The Neumann gap of a dodecomino

· · · A ·
· · · B C
· · D E ·
F G H I J
K · · L ·

With ∂ψ/∂n = 0 on the boundary of these 12 unit squares, the continuum −∇² has λ₁ = 0. Bound λ₂. Where is its eigenfunction steepest?

Bounds are rounded outwards (lower ones down, upper ones up). Widths come from the printed bounds.

Let m be the mean of ψ on a square. Over adjacent pairs, Σ(m − m′)² ≤ ∫|∇ψ|², and the variance within the squares is at most ∫|∇ψ|²/π². Adding the variances between and within them gives 1/λ₂ ≤ 1/a + 1/π², where a is the gap of the squares' graph Laplacian.

Dropping DH leaves a tree. Join every pair of squares by its path. By Cauchy–Schwarz, 12/a is at most the largest total length of the paths through one link.

link | smaller side | sizes | each side's summed distances to it | total length
EI | ABCDE | 5, 7 | 6, 12 | 5×7 + 7×6 + 5×12 = 137
HI | FGHK | 4, 8 | 6, 13 | 4×8 + 8×6 + 4×13 = 132
GH | FGK | 3, 9 | 3, 21 | 3×9 + 9×3 + 3×21 = 117
BE | ABC | 3, 9 | 2, 20 | 3×9 + 9×2 + 3×20 = 105
FG | FK | 2, 10 | 1, 30 | 2×10 + 10×1 + 2×30 = 90
FK | K | 1, 11 | 0, 40 | 11 + 40 = 51
AB | A | 1, 11 | 0, 30 | 11 + 30 = 41
BC | C | 1, 11 | 0, 30 | 11 + 30 = 41
DE | D | 1, 11 | 0, 24 | 11 + 24 = 35
IJ | J | 1, 11 | 0, 22 | 11 + 22 = 33
IL | L | 1, 11 | 0, 22 | 11 + 22 = 33

So a ≥ 12/137 and λ₂ ≥ 0.0868. The full Laplacian has the diagonal (1, 3, 1, 2, 3, 2, 2, 3, 4, 1, 1, 1). With 0.165 taken off it, the pivots are 0.835, 1.64, 0.224, 1.84, 0.016, 1.84, 1.29, −16.8, 13.5, 0.761, 0.0087, 0.173. Only H's is negative, so a > 0.165 and λ₂ ≥ 0.162. From above, try a bilinear ψ with these corner values:

  ·   ·   · −15 −15   ·
  ·   ·   · −13 −13 −13
  ·   ·  −2  −6 −10 −14
 20  16   4  −2  −4  −4
 21  18   7  −1  −3  −4
 21  22   ·  −2  −2   ·

Summed from A to L, ∫|∇ψ|² = (24 + 190 + 46 + 304 + 208 + 88 + 832 + 322 + 30 + 4 + 46 + 10)/6 = 1052/3, ∫ψ² = (7068 + 4060 + 5644 + 232 + 1192 + 12700 + 4972 + 304 + 240 + 508 + 15148 + 148)/36 = 13054/9 and ∫ψ = 1/4. Without its mean, ψ gives λ₂ ≤ 0.242. On triangles of diameter h, Crouzeix–Raviart elements with Liu's correction, and conforming linear ones, give these lower and upper bounds:

h | edges | lower | upper | width/upper | time
1 | 84 | 0.185 | 0.243 | 24% | 7 ms
1/2 | 312 | 0.198 | 0.221 | 10% | 10 ms
1/4 | 1200 | 0.2046 | 0.2133 | 4.1% | 30 ms
1/8 | 4704 | 0.2070 | 0.2105 | 1.7% | 0.2 s (also bounding λ₃ to λ₆)

As the last mesh also gives λ₃ ≥ 0.398, the level is simple. An accurate trial state spends these percentages of its kinetic energy in each square, uncertified:

 ·  ·  ·  1  ·
 ·  ·  · 10  2
 ·  · 12 13  ·
 7 30 19  3 <1
 3  ·  · <1  ·

E, G and H take 62% of it, on 25% of the area.